Pairing of 5 active spin-½ fermions in an evenly spaced ladder of 6-fold levels: quasi-spin bounds

The model keeps six levels at ε = 0, 1, 2, 3, 4, 5 (in model units), with room for 3, 3, 3, 3, 3, 3 time-reversed pairs. Of the 5 spin-½ fermions, one in level 2 stays unpaired (seniority 1), and its fixed energy 1 is left out. With p_j pairs in level j, and S₊ = Σ S_j₊ creating a pair in any state,
H = 2 p₂ + 4 p₃ + 6 p₄ + 8 p₅ + 10 p₆ − G S₊S₋, G = 0.5.
Bound the lowest energy E in this sector.

Bounds are rounded outwards (lower ones down, upper ones up), and the terms that go into them to the safe side. Gaps come from the printed numbers, unless stated otherwise.

Blocking leaves Ω = 3, 2, 3, 3, 3, 3 places for 2 pairs. The levels are quasi-spins 3/2, 1, 3/2, 3/2, 3/2, 3/2, with S_j₊S_j₋ = p_j(Ω_j − p_j + 1). The Fermi sea p = (2, 0, 0, 0, 0, 0) gives E ≤ 0 − 0.5·(2·2) = −2. The total quasi-spin is ≤ 17/2, so its Casimir gives S₊S₋ ≤ 2·16 = 32 and E ≥ 0 − 0.5·32 = −16. The state φ that attains 32 fills each level to 2/17, and has energy (2/17)·88 − 16 ≤ −5.64.

Schur complement. The state φ draws 2 of 17 places without replacement, so its energy variance is (2·15/16)·[656/17 − (88/17)²] ≤ 22.111. Orthogonal to φ the quasi-spin is ≤ 15/2, so S₊S₋ ≤ 1·15 and H ≥ 0 − 0.5·15 = −7.5. With φ's energy rounded down, the lower root of (−5.648 − E)(−7.5 − E) = 22.111 gives E ≥ −11.37.

Cauchy–Schwarz. With weights w = 0.319, 0.149, 0.172, 0.14, 0.118, 0.102 of sum 1, S₊S₋ ≤ Σ S_j₊S_j₋/w_j, so H ≥ Σ f_j(p_j) with convex f_j:
f₁ = −(0.5/0.319) p(4 − p), increments −4.70, −1.57, 1.57
f₂ = 2 p − (0.5/0.149) p(3 − p), increments −4.71, 2.00
f₃ = 4 p − (0.5/0.172) p(4 − p), increments −4.72, 1.09, 6.91
f₄ = 6 p − (0.5/0.14) p(4 − p), increments −4.71, 2.43, 9.57
f₅ = 8 p − (0.5/0.118) p(4 − p), increments −4.71, 3.76, 12.24
f₆ = 10 p − (0.5/0.102) p(4 − p), increments −4.71, 5.10, 14.90
The 2 smallest increments end at −4.71 (next: −4.71) and give p = (0, 0, 1, 1, 0, 0), so E ≥ 0 + 0 − 4.721 − 4.715 + 0 + 0 ≥ −9.44.

Two-level pieces. Write H as a sum of five pieces, each with one step of the spectrum and a share of G, so that E is at least the sum of their minima. With q pairs above level k, a piece is tridiagonal in q, for two quasi-spins that Perron–Frobenius makes maximal.
k | piece | quasi-spins | q | lowest ≥
1 | 2 q − 0.15 S₊S₋ | 3/2, 7 | 0 to 2 | −2.147
2 | 2 q − 0.145 S₊S₋ | 5/2, 6 | 0 to 2 | −2.575
3 | 2 q − 0.12 S₊S₋ | 4, 9/2 | 0 to 2 | −2.543
4 | 2 q − 0.075 S₊S₋ | 11/2, 3 | 0 to 2 | −1.784
5 | 2 q − 0.01 S₊S₋ | 7, 3/2 | 0 to 2 | −0.264
Piece 1 has diagonal (−0.6, −0.55, 0.1) and off-diagonal −0.15·(√56, √78). Shifted by 2.147, its pivots are 1.55, 0.783, 0.0042 > 0.
Piece 2 has diagonal (−1.16, −0.465, 0.81) and off-diagonal −0.145·(√96, √110). Shifted by 2.575, its pivots are 1.42, 0.684, 0.0017 > 0.
Piece 3 has diagonal (−1.68, −0.04, 2.08) and off-diagonal −0.12·(√126, √128). Shifted by 2.543, its pivots are 0.863, 0.401, 0.022 > 0.
Summing all five, E ≥ −9.32.

Barta. No off-diagonal element of H is positive, so E is at least the least local energy Hψ/ψ of any ψ > 0. With the amplitude Π x_j^p_j on each placement of the 2 pairs, Hψ/ψ = Σ 2ε_j p_j − G[2 + (Σ p_j/x_j)(Σ (Ω_j − p_j) x_j)]. For x = 1, 0.7019, 0.5407, 0.4397, 0.3705, 0.3201, the five lowest of the 21 fillings p and the highest are
(0, 0, 0, 0, 0, 2): 20 − 0.5·(2 + 6.2481·8.7766) ≥ −8.419
(2, 0, 0, 0, 0, 0): 0 − 0.5·(2 + 2·7.4168) ≥ −8.417
(0, 0, 0, 0, 2, 0): 16 − 0.5·(2 + 5.3982·8.6758) ≥ −8.417
(0, 0, 0, 2, 0, 0): 12 − 0.5·(2 + 4.5486·8.5374) ≥ −8.417
(0, 2, 0, 0, 0, 0): 4 − 0.5·(2 + 2.8495·8.013) ≥ −8.417
(1, 0, 0, 0, 0, 1): 10 − 0.5·(2 + 4.1241·8.0967) ≥ −7.696
So E ≥ −8.419.

The projected BCS state (S₁₊ + 0.71 S₂₊ + 0.54 S₃₊ + 0.44 S₄₊ + 0.37 S₅₊ + 0.31 S₆₊)²|blocked⟩/2! has a squared norm of about 17.0, the t² coefficient of (1 + t)³ (1 + 0.5041 t)² (1 + 0.2916 t)³ (1 + 0.1936 t)³ (1 + 0.1369 t)³ (1 + 0.0961 t)³. It has ⟨p⟩ ≈ 0.911, 0.335, 0.302, 0.204, 0.145, 0.103 and, from unrounded values, Σ 2ε_j⟨p_j⟩ ≤ 5.2936 and ⟨S₊S₋⟩ ≥ 27.06757, so E ≤ 5.2936 − 0.5·27.06757 ≤ −8.2401. Barta's least and greatest local energies Hψ/ψ for a converged ψ > 0 (21 components, 20 ms) give −8.2427 ≤ E ≤ −8.2426, with ⟨p⟩ ≈ 0.911, 0.336, 0.305, 0.201, 0.142, 0.105. That upper bound is a gain of 6.2426 on the sea, of which this projected state misses 0.040%.

The column G = 0.5 gives the gap from each lower bound above to −8.2426, as a share of that gain. The other two use their own gains, and retuned, unrounded bounds.
method | G = 0.125 | G = 0.5 | G = 2 | time
Casimir | 1241% | 124% | 21% | <1 ms
Schur | 1244% | 50% | 0.53% | <1 ms
Cauchy–Schwarz | 1.7% | 19% | 8.7% | 40 ms
two-level pieces | 139% | 17% | 0.87% | 0.1 s
Barta | 33% | 2.8% | 0.097% | 20 ms